Lower bounds from smaller clusters, for charges (+4, −2, −1, −1) of masses (10, 1.5, 1, 1) in a plane

Four point charges move in a continuous plane, with H = Σ pᵢ²/2mᵢ + Σᵢ<ⱼ qᵢqⱼ/rᵢⱼ and ħ = 1. Particles 1 to 4 have charges +4, −2, −1, −1 and masses 10, 1.5, 1, 1. E is the bottom of the spectrum, at zero total momentum, with identical particles symmetric in space. Labels such as 12 name groups of particles. Bound E by splitting H.

Bounds are rounded outwards (lower ones down, upper ones up). Gaps, and percentages of them, come from the printed numbers.

If H is split into pieces, E is at least the sum of their ground energies. An attraction −g/r with kinetic energy νk²/2, where the momentum k is conjugate to the separation, has the ground energy −2g²/ν. An isolated pair has ν = 1/mᵢ + 1/mⱼ:
attracting pairs | g | ν | energy alone
12 | 8 | 23/30 | −167.0
13, 14 | 4 | 1.1 | −29.09

Drop the repulsions (23, 24, 34) and divide each particle's kinetic energy equally among its attractions. Rounded down, the pairs get ν₁₂ = 0.7; ν₁₃ = ν₁₄ = 31/30, so E ≥ −2[64/0.7 + 2 × 16/(31/30)] ≥ −244.80. Better, particle 1 gives all to 12. Then ν₁₂ = 23/30; ν₁₃ = ν₁₄ = 1, and E ≥ −2[64/(23/30) + 2 × 16/1] ≥ −230.96.

At zero total momentum p₁ can be eliminated, and any combination Σcₙpₙ with cⱼ − cᵢ = 1 (and c₁ = 0) is conjugate to the separation of i and j. A semidefinite program picks
k₁₂ = p₂ + 0.11p₃ + 0.11p₄, ν₁₂ = 0.761
k₁₃ = 0.01p₂ + p₃ + 0.04p₄, ν₁₃ = 1.082
k₁₄ = 0.01p₂ + 0.04p₃ + p₄, ν₁₄ = 1.082
To three decimals, Σνk² is 0.761p₂² + 1.093p₃² + 1.093p₄² + 0.19p₂·p₃ + 0.19p₂·p₄ + 0.192p₃·p₄, and twice the kinetic energy is 0.767p₂² + 1.1p₃² + 1.1p₄² + 0.2p₂·p₃ + 0.2p₂·p₄ + 0.2p₃·p₄. Unrounded, the latter minus the former is positive semidefinite. So E ≥ −2[64/0.761 + 2 × 16/1.082] ≥ −227.35.

A triple can also keep part of a repulsion. Each takes a positive part of the kinetic form, which fixes its three ν (rounded here, with their shares of the isolated values; the rest of each is spent in triples that lack that pair). Its energy is at least inf (hφ)/φ for its Hamiltonian h and any φ > 0 (Barta). Here log φ is a polynomial of 255 terms in compactified distances, and Bernstein expansions verify the infimum. With optimized shares:
123 (and likewise 124): potential −4/r₁₂ − 2.76/r₁₃ + 2/r₂₃, with ν₁₂ = 0.3833 (50%), ν₁₃ = 0.6117 (56%), ν₂₃ = 0.8234 (49%). Its pair 12 alone would have −83.49, and the triple is above −86.808.
134: potential −1.24/r₁₃ − 1.24/r₁₄ + 1/r₃₄, with ν₁₃ = 0.4878 (44%), ν₁₄ = 0.4878 (44%), ν₃₄ = 0.7886 (39%). Its pair 13 alone would have −6.304, and the triple is above −7.848.
So E ≥ −2 × 86.808 − 7.848 ≥ −181.47.

From above, 200 correlated Gaussians give E ≤ −180.06, in ball arithmetic. Relative to that energy:
pieces | E ≥ | gap | seconds
pairs, equal shares | −244.80 | 36% | –
pairs, tuned shares | −230.96 | 28% | –
pairs, mixed momenta | −227.35 | 26% | 0.03
triples | −181.47 | 0.78% | 49
Thus −181.47 ≤ E ≤ −180.06, from the row for triples. Triples close 97% of the gap that pairs leave.

The rest is uncertified. The triples' own trial energies add up to −180.49, so up to about 70% of their gap comes from bounding them, and the rest from the splitting. With the repulsions dropped, the best triples would give about −226. In the Gaussian state the repulsion is 26.9 (23, 24) and 3.82 (34), or 65% of the pairs' gap of 47.29. Each triple's mean in that state exceeds its bound. The last column is the loss, relative to |E|, of the best splitting without that triple and its copies.
triple | mean | excess, over all copies | loss without it
123 (×2) | −86.240 | 1.136 | 21%
134 | −7.584 | 0.264 | 2.3%

The relaxations' optimal ⟨1/r⟩, beside the Gaussian state's:
pairs | coupling | pairs' optimum | triples' optimum | Gaussians
12 | −8 | 42.0 | 41 | 41.3
13, 14 | −4 | 14.8 | 7.7 | 7.58
23, 24 | +2 | dropped | 6.6 | 6.72
34 | +1 | dropped | 3.5 | 3.82